LiH³⁺ at a bond length of 1.5, lowest π state: bounding the mean distance from the nucleus of charge 3 from both sides by a moment bootstrap

An electron moves around two fixed nuclei on the z axis: A, of charge 3, at z = −0.75, and B, of charge 1, at z = 0.75. Its distances are a from A and b from B. E is the lowest level with angular momentum 1 about the z axis. In atomic units, without the constant Coulomb energy between A and B,
  H = −∇²/2 + V, with V = −3/a − 1/b.
Take it as known from a trial state that E ≤ −1.66462. The trial state's other means are not bounds, however. The task is to bound the mean distance from the nucleus of charge 3 in the exact state, without a basis set.

The configurations are |a − b| ≤ 1.5 ≤ a + b. Let c = (a² + b² − 2.25)/(2ab), the cosine of the angle between the directions to A and B. The lowest state is unique and has no nodes beyond those that its symmetry forces, so it is χ times a function of a and b, where χ = x + iy. As ∇²χ = 0, ∇²(χf) = χΔf, where Δf = ∇²f + 2∇χ·∇f/χ. Then
  |∇a|² = 1, |∇b|² = 1, ∇a·∇b = c, Δa = 4/a, Δb = 4/b.
The quantity to bound is the mean of O = a. In the trial state, which comes from a large variational calculation, this mean is about 1.522 (computed).

Let ψ be the lowest state, ⟨X⟩ the mean of X with weight |ψ|², and g = ∇ ln(ψ/χ). For any function f, ⟨f(H − E)⟩ = 0, which after integrating by parts reads
  ⟨f|g|²/2 + f(V − E) − Δf/4⟩ = 0.
For any vector field Y, integrating by parts gives
  ⟨Y·g + div Y/2⟩ = 0,
where div includes the weight |χ|², so that div(h∇v) = ∇h·∇v + hΔv. Here Y and ∇f must stay bounded near the charges, have no jumps, and grow at most like a power, so that no boundary term is left. The bootstrap keeps a few of these identities, forgets that they come from a wave function, and allows any probability distribution of the configuration and of g that satisfies them. The bound is the most extreme mean of any allowed distribution. An identity that this distribution already satisfies can't improve it alone. One that it violates may not either, if other distributions tie with it. To prove a bound, add the identities with multipliers, so that f and Y become sums. Completing the square in g gives
  ⟨f(V − E) − Δf/4 + div Y/2 − |Y|²/(2f)⟩ ≤ 0, provided that f ≥ 0.
As f ≥ 0, this stays true with E raised to −1.66462. Call the function in these brackets U. Then if O + U ≥ C everywhere, ⟨O⟩ ≥ C, and if O − U ≤ C everywhere, ⟨O⟩ ≤ C. “Proved” means that this was verified rigorously for all configurations by Bernstein subdivision. Proved bounds are rounded outwards. Limits are for ε → 0⁺, and a vanishing probability can still add to a mean that is large there. The distributions are rounded, so they meet even the kept identities only to within about 3% of their terms.

Each round scans a list of 27 simple identities for single additions, taking each f with its matching Y. It also looks for groups, by adding all the identities up to some degree and, if they gain, dropping the least useful in turn. It sets aside additions that gain too little, are numerically doubtful, or would bring more than 6 new identities or 14 in all. Of the rest it keeps the one with the largest estimate of ln(old gap/new gap)/(n + 1), even if another has a better bound. Here n is the number of identities added, and the gap is to the trial state's mean of O. Any other additions shown are picked afterwards, and only if their bounds are worse and don't nearly tie. The tests on the distributions also come afterwards, and play no part in the choice.

First the lower bound. Start with (1), (2) and (3):
  (1) f = 1: ⟨|g|²⟩/2 − 3⟨1/a⟩ − ⟨1/b⟩ − E = 0.
  (2) Y = ∇a: ⟨∇a·g⟩ + 2⟨1/a⟩ = 0.
  (3) Y = ∇b: ⟨∇b·g⟩ + 2⟨1/b⟩ = 0.
With f = 0.4 and Y = 0.9∇a + 0.2∇b, ⟨O⟩ ≥ 0.7 is proved.
The allowed distribution with the smallest ⟨O⟩ is about this one (computed), which no wave function has:
  probability 1 at a = 0.71, b = 2.21 (on the axis, on the side of A), with g = −2.25∇a − 0.5∇b
  probability 0.96ε at a = 1.5 + ε, b = ε (at B), with g = −2.25∇a − 0.5∇b

Round 1. Some of the candidate identities, tested on this distribution with E = −1.66462:
  (4) f = b: ⟨b|g|²⟩/2 − ⟨1/b⟩ − 1 − 3⟨b/a⟩ − E⟨b⟩ = 0.
    Here the left side is 8.36 − 1.41 − 1.00 − 9.34 + 3.68 ≈ 0.29.
  (5) f = a: ⟨a|g|²⟩/2 − ⟨1/a⟩ − 3 − ⟨a/b⟩ − E⟨a⟩ = 0.
    Here the left side is 2.68 − 1.41 − 3.00 − 1.76 + 1.18 ≈ −2.31.
  (6) Y = a∇a: ⟨a∇a·g⟩ + 5/2 = 0.
    Here the left side is −1.95 + 2.50 ≈ 0.55.
  (7) Y = a∇b: ⟨a∇b·g⟩ + 2⟨a/b⟩ + ⟨c⟩/2 = 0.
    Here the left side is −1.95 + 3.52 + 0.50 ≈ 2.07.
  (8) Y = b∇a: ⟨b∇a·g⟩ + 2⟨b/a⟩ + ⟨c⟩/2 = 0.
    Here the left side is −6.08 + 6.23 + 0.50 ≈ 0.65.
  (9) Y = b∇b: ⟨b∇b·g⟩ + 5/2 = 0.
    Here the left side is −6.08 + 2.50 ≈ −3.58.
Adding identities to those kept so far would give (computed):
  (5), (6) and (7): ⟨O⟩ ≥ 1.01
  (4), (8) and (9): ⟨O⟩ ≥ 1.25
  (4), (5) and (8): ⟨O⟩ ≥ 1.29
Keep (4), (5) and (8). Leaving one of them out would give, for example (computed):
  (4) and (5) alone: ⟨O⟩ ≥ 0.81
  (4) and (8) alone: ⟨O⟩ ≥ 1.20
With f = 1.28 − 0.18a + 1.02b and Y = (1.2 + 2b)∇a + 1.2∇b, ⟨O⟩ ≥ 1.28 is proved.
The allowed distribution with the smallest ⟨O⟩ is about this one (computed), which no wave function has:
  probability 0.52 at a = 0.78, b = 1.42 (on the side of A), with g = −1.56∇a − 0.46∇b
  probability 0.31 at a = 1.48, b = 2.98 (on the axis, on the side of A), with g = −1.77∇a − 0.3∇b
  probability 0.17 at a = 2.22, b = 0.72 (on the axis, on the side of B), with g = −1.63∇a − 0.743∇b
  probability 0.045ε at a = 1/ε, b = 1/ε + 1.5 (far away, on the axis, on the side of A), with g = −2.38∇a

Round 2. Some of the candidate identities, tested on this distribution with E = −1.66462:
  (7) as above.
    Here the left side is −2.25 + 1.93 + 0.28 ≈ −0.04.
  (10) f = b²: ⟨b²|g|²⟩/2 − 5/2 − 3⟨b²/a⟩ − ⟨b⟩ − E⟨b²⟩ = 0.
    Here the left side tends to +∞.
  (11) Y = b²∇a: ⟨b²∇a·g⟩ + 2⟨b²/a⟩ + ⟨bc⟩ = 0.
    Here the left side tends to −∞.
  (12) Y = b²∇b: ⟨b²∇b·g⟩ + 3⟨b⟩ = 0.
    Here the left side tends to −∞.
  (6) as above.
    Here the left side is −2.62 + 2.50 ≈ −0.12.
  (9) as above.
    Here the left side is −2.84 + 2.50 ≈ −0.34.
Adding identities to those kept so far would give (computed):
  (7): no gain (meaning under about 1% of what is left to gain)
  (10), (11) and (12): ⟨O⟩ ≥ 1.332
  (6): ⟨O⟩ ≥ 1.335
  (9): ⟨O⟩ ≥ 1.303
Keep (6). With f = 2.6 − 0.66a + 1.29b and Y = (3.04 − 0.8a + 2.4b)∇a + 1.63∇b, ⟨O⟩ ≥ 1.33 is proved.
The allowed distribution with the smallest ⟨O⟩ is about this one (computed), which no wave function has:
  probability 0.671 at a = 1.18, b = 1.42 (on the side of A), with g = −1.51∇a − 0.45∇b
  probability 0.27 at a = 0.94, b = 2.44 (on the axis, on the side of A), with g = −1.59∇a − 0.32∇b
  probability 0.059 at a = 2.4, b = 0.9 (on the axis, on the side of B), with g = −1.51∇a − 0.749∇b
  probability 0.15ε at a = 1/ε + 1.5, b = 1/ε (far away, on the axis, on the side of B), with g = −2.54∇a

Round 3. Some of the candidate identities, tested on this distribution with E = −1.66462:
  (13) f = ab: ⟨ab|g|²⟩/2 − ⟨a/b⟩ − ⟨b/a⟩ − ⟨a⟩ − 3⟨b⟩ − ⟨c⟩/2 − E⟨ab⟩ = 0.
    Here the left side tends to +∞.
  (14) Y = ab∇a: ⟨ab∇a·g⟩ + 5⟨b⟩/2 + ⟨ac⟩/2 = 0.
    Here the left side tends to −∞.
  (9) as above.
    Here the left side is −2.69 + 2.50 ≈ −0.19.
  (15) f = a²: ⟨a²|g|²⟩/2 − 5/2 − ⟨a²/b⟩ − 3⟨a⟩ − E⟨a²⟩ = 0.
    Here the left side tends to +∞.
  (16) Y = a²∇a: ⟨a²∇a·g⟩ + 3⟨a⟩ = 0.
    Here the left side tends to −∞.
  (17) Y = a²∇b: ⟨a²∇b·g⟩ + 2⟨a²/b⟩ + ⟨ac⟩ = 0.
    Here the left side tends to −∞.
  (18) Y = ab∇b: ⟨ab∇b·g⟩ + 5⟨a⟩/2 + ⟨bc⟩/2 = 0.
    Here the left side tends to −∞.
Adding identities to those kept so far would give (computed):
  (9): ⟨O⟩ ≥ 1.337
  (15), (16) and (17): ⟨O⟩ ≥ 1.420
  (13), (14) and (18): ⟨O⟩ ≥ 1.437
Keep (13), (14) and (18). Leaving one of them out would give, for example (computed):
  (13) and (14) alone: ⟨O⟩ ≥ 1.372
  (13) and (18) alone: ⟨O⟩ ≥ 1.408
With f = 4.818 − 1.49a + 0.92b + 0.04ab and Y = (5.46 − 2a + 2.1b + 0.08ab)∇a + (1.96 − 0.14ab)∇b, ⟨O⟩ ≥ 1.433 is proved.
The allowed distribution with the smallest ⟨O⟩ is about this one (computed), which no wave function has:
  probability 0.593 at a = 1.72, b = 2.34 (on the side of A), with g = −1.59∇a − 0.31∇b
  probability 0.25 at a = 1.15, b = 0.83 (on the side of B), with g = −1.27∇a − 0.468∇b
  probability 0.14 at a = 0.52, b = 2.02 (on the axis, on the side of A), with g = −1.47∇a − 0.31∇b
  probability 0.017 at a = 3.8, b = 2.3 (on the axis, on the side of B), with g = −2.09∇a − 0.45∇b

Round 4. Some of the candidate identities, tested on this distribution with E = −1.66462:
  (9) as above.
    Here the left side is −2.79 + 2.50 ≈ −0.29.
  (10) as above.
    Here the left side is 6.83 − 2.50 − 9.48 − 1.92 + 6.79 ≈ −0.28.
  (11) as above.
    Here the left side is −7.39 + 6.32 + 1.36 ≈ 0.29.
  (12) as above.
    Here the left side is −6.27 + 5.75 ≈ −0.52.
Adding identities to those kept so far would give (computed):
  (9): ⟨O⟩ ≥ 1.467
  (10), (11) and (12): ⟨O⟩ ≥ 1.462
  (11): ⟨O⟩ ≥ 1.450
Keep (9). With f = 7.553 − 1.99a + 0.84b + 0.07ab and Y = (8.84 − 2.7a + 2.3b + 0.04ab)∇a + (2.8 − 0.26b − 0.08ab)∇b, ⟨O⟩ ≥ 1.465 is proved.

Now the upper bound. Start with (1), (2) and (3).
No bound is found with these alone, so the search first adds (5).
With f = 0.5 + 0.61a and Y = 1.4∇a + 0.8∇b, ⟨O⟩ ≤ 2.32 is proved.
The allowed distribution with the largest ⟨O⟩ is about this one (computed), which no wave function has:
  probability 0.64 at a = 2.54, b = 1.04 (on the axis, on the side of B), with g = −0.683∇a − 0.39∇b
  probability 0.36 at a = 0.69, b = 2.19 (on the axis, on the side of A), with g = −1.52∇a − 0.869∇b
  probability 0.42ε at a = 1/ε, b = 1/ε + 1.5 (far away, on the axis, on the side of A), with g = 0

Round 1. Some of the candidate identities, tested on this distribution with E = −1.66462:
  (4) as above.
    Here the left side is 2.63 − 0.78 − 1.00 − 4.21 + 3.12 ≈ −0.24.
  (7) as above.
    Here the left side is −2.34 + 3.35 + 0.50 ≈ 1.51.
  (8) as above.
    Here the left side is −2.60 + 2.81 + 0.50 ≈ 0.71.
  (9) as above.
    Here the left side is −2.60 + 2.50 ≈ −0.10.
  (6) as above.
    Here the left side is −2.34 + 2.50 ≈ 0.16.
Adding identities to those kept so far would give (computed):
  (4), (7) and (8): ⟨O⟩ ≤ 1.64
  (8): ⟨O⟩ ≤ 2.14
  (4), (8) and (9): ⟨O⟩ ≤ 1.67
  (7): ⟨O⟩ ≤ 1.87
  (6): ⟨O⟩ ≤ 2.28
Keep (4), (7) and (8). Leaving one of them out would give, for example (computed):
  (4) and (7) alone: ⟨O⟩ ≤ 1.76
  (4) and (8) alone: ⟨O⟩ ≤ 1.73
With f = 0.77 + 0.65a + 0.85b and Y = (1.2 + 1.6b)∇a + (0.8 + 0.5a)∇b, ⟨O⟩ ≤ 1.642 is proved.
The allowed distribution with the largest ⟨O⟩ is about this one (computed), which no wave function has:
  probability 0.38 at a = 1.39, b = 2.89 (on the axis, on the side of A), with g = −1.41∇a − 0.36∇b
  probability 0.36 at a = 0.9, b = 1.14 (on the side of A), with g = −1.3∇a − 0.538∇b
  probability 0.26 at a = 3.04, b = 1.54 (on the axis, on the side of B), with g = −0.904∇a − 0.572∇b

Round 2. Some of the candidate identities, tested on this distribution with E = −1.66462:
  (13) as above.
    Here the left side is 4.06 − 0.98 − 1.38 − 1.64 − 5.73 − 0.31 + 5.18 ≈ −0.80.
  (18) as above.
    Here the left side is −4.66 + 4.11 + 0.74 ≈ 0.19.
  (14) as above.
    Here the left side is −4.97 + 4.77 + 0.65 ≈ 0.45.
  (9) as above.
    Here the left side is −2.72 + 2.50 ≈ −0.22.
Adding identities to those kept so far would give (computed):
  (13), (14) and (18): ⟨O⟩ ≤ 1.575
  (9): ⟨O⟩ ≤ 1.625
Keep (13), (14) and (18). Leaving one of them out would give, for example (computed):
  (13) and (18) alone: no gain
  (13) and (14) alone: ⟨O⟩ ≤ 1.631
With f = 1.916 + 1.046a − 0.36b + 0.23ab and Y = (2.95 − 0.03b + 0.7ab)∇a + (0.39 + a − 0.3ab)∇b, ⟨O⟩ ≤ 1.577 is proved.
The allowed distribution with the largest ⟨O⟩ is about this one (computed), which no wave function has:
  probability 0.43 at a = 1.17, b = 2.25 (on the side of A), with g = −1.61∇a − 0.26∇b
  probability 0.3 at a = 0.85, b = 1.25 (on the side of A), with g = −1.41∇a − 0.35∇b
  probability 0.17 at a = 2.82, b = 1.32 (on the axis, on the side of B), with g = −1.05∇a − 0.399∇b
  probability 0.1 at a = 3.3, b = 3.6 (on the side of A), with g = −1.64∇a − 0.019∇b

Round 3. Some of the candidate identities, tested on this distribution with E = −1.66462:
  (6) as above.
    Here the left side is −2.52 + 2.50 ≈ −0.02.
  (9) as above.
    Here the left side is −2.50 + 2.50 ≈ 0.00.
  (16) as above.
    Here the left side is −5.14 + 4.70 ≈ −0.44.
Adding identities to those kept so far would give (computed):
  (6): ⟨O⟩ ≤ 1.565
  (9): no gain
  (16): ⟨O⟩ ≤ 1.547
Keep (16). With f = 2.607 + 0.944a − 0.255b + 0.26ab and Y = (4.54 − 0.3b − 0.13a² + 0.8ab)∇a + (0.14 + 1.33a − 0.23ab)∇b, ⟨O⟩ ≤ 1.548 is proved.
The allowed distribution with the largest ⟨O⟩ is about this one (computed), which no wave function has:
  probability 0.395 at a = 0.86, b = 1.75 (on the side of A), with g = −1.52∇a − 0.28∇b
  probability 0.2 at a = 2.03, b = 1.2 (on the side of B), with g = −1.15∇a − 0.47∇b
  probability 0.18 at a = 1.98, b = 2.38 (on the side of A), with g = −1.39∇a − 0.33∇b
  probability 0.16 at a = 2.5, b = 3.2 (on the side of A), with g = −1.47∇a − 0.26∇b
  probability 0.046 at a = 0.7, b = 0.8 (between A and B, on the side of A), with g = −1.46∇a − 0.29∇b
  probability 0.019 at a = 0.6, b = 2.1 (on the axis, on the side of A), with g = −1.64∇a − 0.22∇b

Round 4. Some of the candidate identities, tested on this distribution with E = −1.66462:
  (11) as above.
    Here the left side is −7.09 + 5.80 + 1.31 ≈ 0.02.
  (9) as above.
    Here the left side is −2.47 + 2.50 ≈ 0.03.
  (17) as above.
    Here the left side is −3.89 + 2.99 + 1.06 ≈ 0.16.
  (15) as above.
    Here the left side is 3.81 − 2.50 − 1.49 − 4.64 + 4.75 ≈ −0.07.
  (6) as above.
    Here the left side is −2.49 + 2.50 ≈ 0.01.
Adding identities to those kept so far would give (computed):
  (11): no gain
  (6): ⟨O⟩ ≤ 1.5462
  (9): no gain
  (9), (15) and (17): ⟨O⟩ ≤ 1.5369
Keep (9), (15) and (17). Leaving one of them out would give, for example (computed):
  (9) and (17) alone: ⟨O⟩ ≤ 1.5392
  (9) and (15) alone: ⟨O⟩ ≤ 1.5466
With f = 1.9133 + 0.6506a − 0.44b + 0.08a² + 0.35ab and Y = (3.27 − 0.52b − 0.02a² + 0.8ab)∇a + (0.044 + 0.88a − 0.06b + 0.11a² − 0.13ab)∇b, ⟨O⟩ ≤ 1.5375 is proved.

Together, 1.465 ≤ ⟨O⟩ ≤ 1.5375.